The critical coupling of a confined well in four dimensions

(a) A particle in four dimensions is kept in r < 1, with ψ = 0 at r = 1. It has H = p² − λv, with ħ = 1 and v = 1 − r². Enclose the coupling λ₁ above which it has a negative level with angular momentum ℓ = 1.
(b) As in (a), with v = 1 − r⁴.

Bounds are rounded outwards (lower ones down, upper ones up). Gaps and percentages come from the rounded numbers as printed.

(a) Writing ψ = rYf(r), with Y a spherical harmonic, makes f a radial function in 6 dimensions, with ∇²f = f″ + 5f′/r and weight r⁵. The wall sets f(1) = 0. Let G invert f ↦ −∇²f; here Grⁿ = (1 − rⁿ⁺²)/((n + 2)(n + 6)). Then 1/λ₁ is the top eigenvalue of the positive Birman–Schwinger operator K = Gv. The trace of K is (Gv)(0) = 1/12 − 1/32 = 5/96, so λ₁ ≥ 96/5 = 19.2.

For f > 0 and g = Kf, −∇²g = vf, so Barta's inequality and the Rayleigh quotient of g give inf f/g ≤ λ₁ ≤ ∫vfg/∫vg². Integrals use ∫rⁿ = 1/(n + 6) with the weight.

With f = 1, vf = 1 − r² and g = (1/96)h, where h = 5 − 8r² + 3r⁴.
  (1 − r)(1 + r)(5 − 3r²)(f/g − 96/5) = 768r²/5 − 288r⁴/5 = r²(768/5 − 288r²/5) ≥ 0
  ∫vfh = 5/6 − 13/8 + 11/10 − 1/4 = 7/120
  ∫vh² = 25/6 − 105/8 + 87/5 − 71/6 + 57/14 − 9/16 = 197/1680
So λ₁ ≥ 96/5 = 19.2 and λ₁ ≤ 96·(7/120)/(197/1680) = 9408/197 < 47.8.

With f = 5 − 8r² + 3r⁴, vf = 5 − 13r² + 11r⁴ − 3r⁶ and g = (1/480)h, where h = 78 − 200r² + 195r⁴ − 88r⁶ + 15r⁸.
  (78 − 122r² + 73r⁴ − 15r⁶)(f/g − 61/2) = 21 + 2281r² − 4453r⁴/2 + 915r⁶/2 = r²(1 − r²)(1769 − 915r²/2) + 512r² + 21 ≥ 0
  ∫vfh = 65 − 1007/4 + 4433/10 − 1803/4 + 1982/7 − 437/4 + 143/6 − 9/4 = 134/105
  ∫vh² = 1014 − 9321/2 + 10162 − 40537/3 + 23899/2 − 115885/16 + 26957/9 − 8117/10 + 2865/22 − 75/8 = 112691/7920
So λ₁ ≥ 61/2 = 30.5 and λ₁ ≤ 480·(134/105)/(112691/7920) < 43.1.

So 30.5 ≤ λ₁ ≤ 43.1, a gap of 30% of λ₁ itself. Numerically (uncertified) λ₁ ≈ 42.50. On the same scale the lower bounds 19.2, 19.2 and 30.5 miss it by 55%, 55% and 28%, and the upper bounds 47.8 and 43.1 by 12% and 1.4%.

(b) The trace of K is (Gv)(0) = 1/12 − 1/60 = 1/15, so λ₁ ≥ 15.

With f = 1, vf = 1 − r⁴ and g = (1/60)h, where h = 4 − 5r² + r⁶.
  (1 − r)(1 + r)(4 − r² − r⁴)(f/g − 15) = 75r² − 15r⁶ = r²(1 − r²)(15 + 15r²) + 60r² ≥ 0
  ∫vfh = 2/3 − 5/8 − 2/5 + 1/2 − 1/16 = 19/240
  ∫vh² = 8/3 − 5 + 9/10 + 4 − 5/2 − 1/2 + 11/18 − 1/22 = 131/990
So λ₁ ≥ 15 and λ₁ ≤ 60·(19/240)/(131/990) = 9405/262 < 35.9.

With f = 4 − 5r² + r⁶, vf = 4 − 5r² − 4r⁴ + 6r⁶ − r¹⁰ and g = (1/960)h, where h = 161 − 320r² + 150r⁴ + 64r⁶ − 60r⁸ + 5r¹².
  (161 − 159r² − 9r⁴ + 55r⁶ − 5r⁸ − 5r¹⁰)(f/g − 71/3) = 89/3 + 2803r² − 747r⁴ − 3905r⁶/3 + 355r⁸/3 + 355r¹⁰/3 = r²(1 − r²)[r²(1 − r²)(355 + 355r²/3) + 710r² + 1812] + 991r² + 89/3 ≥ 0
  ∫vfh = 322/3 − 2085/8 + 778/5 + 146 − 220 + 783/16 + 482/9 − 107/4 − 42/11 + 15/4 − 5/28 = 210929/55440
  ∫vh² = 25921/6 − 12880 + 124779/10 + 2304 − 94240/7 + 8312 + 12743/9 − 3424 + 8697/11 + 480 − 2850/13 − 160/7 + 125/6 − 25/34 = 85570336/765765
So λ₁ ≥ 71/3 > 23.6 and λ₁ ≤ 960·(210929/55440)/(85570336/765765) < 32.7.

So 23.6 ≤ λ₁ ≤ 32.7, a gap of 28% of λ₁ itself. Numerically (uncertified) λ₁ ≈ 32.33. On the same scale the lower bounds 15.0, 15.0 and 23.6 miss it by 54%, 54% and 27%, and the upper bounds 35.9 and 32.7 by 11% and 1.1%.